Quantum Max Cut on a triangulated polyhedron with 8 vertices, with weights

On 8 qubits, hᵢⱼ = (1 − SWAPᵢⱼ)/2 projects on a singlet. Bound the top eigenvalue λ of Σ w hᵢⱼ over the 18 edges:
w = 2 on 1–2, 1–5, 2–8, 3–4, 3–5, 3–8, 4–6, 5–7, 6–7, 7–8
w = 1 on 1–3, 1–7, 2–3, 2–7, 4–5, 4–8, 5–6, 6–8

Bounds are rounded outwards (lower ones down, upper ones up). Percentages come from the printed bounds, and the share of λ that the matching achieves is rounded down.

Any state's score bounds λ from below. A maximum cut, {1,4,7,8} | {2,3,5,6}, misses 1–7, 2–3, 3–5, 4–8, 5–6, 7–8, and scores 20/2 as a product state. Singlets on the matching 1–2, 3–8, 4–6, 5–7 leave 1/4 on the other edges, and score 8 + 20/4 = 13.

From above, a star of d edges has Σh ≤ (d+1)/2, so the positive parts of 2⟨h⟩ − 1 form a fractional matching. Its dual, yᵢ + yⱼ ≥ w with y = 1 on every vertex, gives λ ≤ (28 + 8)/2 = 18.

Squares of Hermitian operators are nonnegative, and expand by h² = h and {hᵢⱼ, hᵢₖ} = (hᵢⱼ + hᵢₖ − hⱼₖ)/2. Images are under the 8 symmetries generated by (3 7)(4 6), (1 2)(5 8) and (1 4)(2 6)(3 5)(7 8).
  (9 − 6h₁₂ − 2(h₁₃ + h₁₇) − 5h₁₅)² = 81 − 45h₁₂ − 19(h₁₃ + h₁₇) − 40h₁₅ − 6(h₂₃ + h₂₇) − 15h₂₅ − 5(h₃₅ + h₅₇) − 2h₃₇, weight 4, 4 images
  (7 − 4(h₁₅ + h₃₅ + h₅₇))² = 49 − 24(h₁₅ + h₃₅ + h₅₇) − 8(h₁₃ + h₁₇ + h₃₇), weight 5, 4 images
  (3 − 2(h₁₃ + h₁₅ + h₃₅))² = 9 − 6(h₁₃ + h₁₅ + h₃₅), weight 7, 8 images
The weighted sum is ≥ 0, with constant 4×4×81 + 4×5×49 + 8×7×9 = 2780. Dropping non-edges, each coefficient of −h should reach 182w:
  1–2, 4–6: 2×4×45 = 360, short by 4 each
  8 edges like 1–3: 4×19 + 4×6 + 5×8 + 7×6 = 182
  1–5, 2–8, 3–4, 6–7: 4×40 + 5×24 + 2×7×6 = 364
  3–5, 3–8, 5–7, 7–8: 2×4×5 + 2×5×24 + 2×7×6 = 364
Since h ≤ 1, λ ≤ (2780 + 8)/182 < 15.3187.

Diagonalization certifies 14.47213 ≤ λ ≤ 14.47214. Measured from the lower end, the stars are 24% off and these squares 5.8%. At level k of a hierarchy, a semidefinite program finds the best sum of squares of degree-k polynomials in Paulis or swaps:
  Pauli level 1 (7 moments): λ ≤ 17.5001, 21% off
  swap level 1 (45 moments): λ ≤ 14.4850, 0.089% off
  Pauli level 2 (45 moments): λ ≤ 14.47214, <0.001% off
  swap level 1 plus products of two edges (120 moments, 0.2 s): λ ≤ 14.47214, <0.001% off

Uncertified ⟨h⟩ at swap level 1 (in brackets, the top eigenstate), for one edge of each symmetry class: 0.93 (0.95) on 1–2, 0.26 (0.28) on 1–3, 0.40 (0.36) on 1–5, 0.68 (0.70) on 3–5.

Total spin 4 scores 0. For each lower total spin S, the top eigenvalue, and its bound from swap level 1 with ⟨hS²⟩ = S(S+1)⟨h⟩ imposed:
  S = 3, irrep [7,1], dimension 8 − 1 = 7: 6; bound 6.001
  S = 2, irrep [6,2], dimension 28 − 8 = 20: x/2 ≈ 10.253, where x⁴ − 56x³ + 1128x² − 9632x + 29248 = 0; bound 10.433
  S = 1, irrep [5,3], dimension 56 − 28 = 28: 12.666; bound 13.188
  S = 0, irrep [4,4], dimension 70 − 56 = 14: x/2 ≈ 14.472, where x² − 40x + 320 = 0; bound 14.474
Only S = 0 has a bound reaching λ.

By the printed squares alone, the matching achieves 13/15.3187 ≥ 84.8% of λ.